Counting the levels of a sum of two powers

In the continuum in three dimensions, H = −∇² + V(r) (ħ = 1, mass ½), with V(r) = r^(3/2) + 4r. For E = 24, 20 and 15, limit the number N(ℓ) of levels below E with angular momentum ℓ, and the total Σ(2ℓ + 1)N(ℓ).

Limits and their constants are rounded outwards to the digits shown (lower ones down, upper ones up), before being turned into whole counts. The tables' limits and the percentages come from the printed numbers.

In t = ln r, N(ℓ) counts the levels of −d²/dt² − q below −λ², where λ = ℓ + ½ and q = r²(E − V). At E = 24, q = 24r² − 4r³ − r^(7/2), which peaks at r ≈ 2.7 and vanishes at 4.00. As q ≤ 63.89 ≤ 8.5², only ℓ ≤ 7 can count (Hardy). Each nodal interval needs its own share of ∫q₊^p dt, where q₊ = max(q, 0) (Bargmann for p = 1, otherwise Glaser–Martin–Grosse–Thirring):
∫q₊ dt ≈ 70.095, times 1/2, gives N ≤ 35.05/λ
∫q₊² dt ≈ 3014.6, times 3/16, gives N ≤ 565.3/λ³
∫q₊⁴ dt ≈ 8481200, times 945/8192, gives N ≤ 978400/λ⁷
∫√q₊ dt ≈ 13.559, times 2/π, gives N ≤ 8.64, as V is monotonic (Calogero–Cohn)
Solvable wells in t, with y ∝ r^b, give both limits. Morse's c + A(2y − y²) has ⌈(√A − √(λ² − c))/|b| − ½⌉ levels. A negative count means none. Interval arithmetic proves:
(a) Aimed at ℓ = 0, y = (r/2.7)² allows q ≥ 63(2y − y²), so N ≥ ⌈3.468 − λ/2⌉.
(b) Aimed at ℓ = 5, y = (r/2.7)^(3/2) allows q ≤ 0.89 + 63(2y − y²), so N ≤ ⌈4.792 − 2√(λ² − 0.89)/3⌉ for λ² > 0.89.
(c) Aimed at ℓ = 0, y = (r/2.6)^(3/2) allows q ≤ 65(2y − y²), so N ≤ ⌈4.875 − 2λ/3⌉.
The table has the three integral limits that depend on λ, which are to be rounded down, and the lettered ones, which are to be rounded up. Then come the range that all the limits prove, Calogero and Cohn's included, and the true N from a validated node count.
ℓ | p=1 | p=2 | p=4 | (a) | (b) | (c) | proved | N
0 | 70.1 | 4530 | 126000000 | 3.21 | none | 4.55 | 4–5 | 4
1 | 23.4 | 168 | 57300 | 2.71 | 4.02 | 3.88 | 3–4 | 4
2 | 14.1 | 36.2 | 1610 | 2.21 | 3.25 | 3.21 | 3–4 | 3
3 | 10.1 | 13.2 | 153 | 1.71 | 2.55 | 2.55 | 2–3 | 2
4 | 7.79 | 6.21 | 26.2 | 1.21 | 1.86 | 1.88 | 2 | 2
5 | 6.38 | 3.40 | 6.43 | 0.71 | 1.18 | 1.21 | 1–2 | 1
6 | 5.40 | 2.06 | 1.996 | 0.21 | 0.51 | 0.55 | 1 | 1
7 | 4.68 | 1.34 | 0.74 | −0.29 | −0.16 | −0.12 | 0 | 0
The total, 87, is bracketed by 4 + 9 + 15 + 14 + 18 + 11 + 13 = 84 and 5 + 12 + 20 + 21 + 18 + 22 + 13 = 111. For ℓ ≤ 7, Bargmann alone allows 533, and all the integrals 228. Numerically, as λ rises from ½, N drops at λ ≈ 1.59, 3.46, 5.29 and 7.10. These have Σλ ≈ 17.44 and Σλ³ ≈ 551.4, which are 50% and 98% of their Lieb–Thirring limits, 35.05 and 565.3.

At E = 20, q = 20r² − 4r³ − r^(7/2), which peaks at r ≈ 2.3 and vanishes at 3.42. As q ≤ 38.69 ≤ 6.5², only ℓ ≤ 5 can count. The integrals are about 42.492, 1106.66, 1141500 and 10.561, so N ≤ 21.25/λ, 207.5/λ³, 131700/λ⁷ and 6.73.
(a) Aimed at ℓ = 0, y = (r/2.3)² allows q ≥ 38(2y − y²), so N ≥ ⌈2.582 − λ/2⌉.
(b) Aimed at ℓ = 0, y = (r/2.3)^(3/2) allows q ≤ 39(2y − y²), so N ≤ ⌈3.664 − 2λ/3⌉.
ℓ | p=1 | p=2 | p=4 | (a) | (b) | proved | N
0 | 42.5 | 1660 | 16900000 | 2.33 | 3.34 | 3–4 | 3
1 | 14.2 | 61.5 | 7710 | 1.83 | 2.67 | 2–3 | 3
2 | 8.50 | 13.3 | 216 | 1.33 | 1.998 | 2 | 2
3 | 6.08 | 4.84 | 20.5 | 0.83 | 1.34 | 1–2 | 2
4 | 4.73 | 2.28 | 3.53 | 0.33 | 0.67 | 1 | 1
5 | 3.87 | 1.25 | 0.87 | −0.17 | −0.002 | 0 | 0
The total, 45, is bracketed by 3 + 6 + 10 + 7 + 9 = 35 and 4 + 9 + 10 + 14 + 9 = 46.

At E = 15, q = 15r² − 4r³ − r^(7/2), which peaks at r ≈ 1.8 and vanishes at 2.66. As q ≤ 17.45 ≤ 4.5², only ℓ ≤ 3 can count. The integrals are about 19.202, 225.61, 47349 and 7.1039, so N ≤ 9.601/λ, 42.31/λ³, 5463/λ⁷ and 4.53.
(a) Aimed at ℓ = 0, y = (r/1.8)² allows q ≥ 17(2y − y²), so N ≥ ⌈1.561 − λ/2⌉.
(b) Aimed at ℓ = 0, y = (r/1.8)^(3/2) allows q ≤ 18(2y − y²), so N ≤ ⌈2.329 − 2λ/3⌉.
ℓ | p=1 | p=2 | p=4 | (a) | (b) | proved | N
0 | 19.3 | 339 | 700000 | 1.31 | 1.996 | 2 | 2
1 | 6.41 | 12.6 | 320 | 0.81 | 1.33 | 1–2 | 1
2 | 3.85 | 2.71 | 8.96 | 0.31 | 0.67 | 1 | 1
3 | 2.75 | 0.99 | 0.85 | −0.19 | −0.004 | 0 | 0
The total, 10, is bracketed by 2 + 3 + 5 = 10 and 2 + 6 + 5 = 13.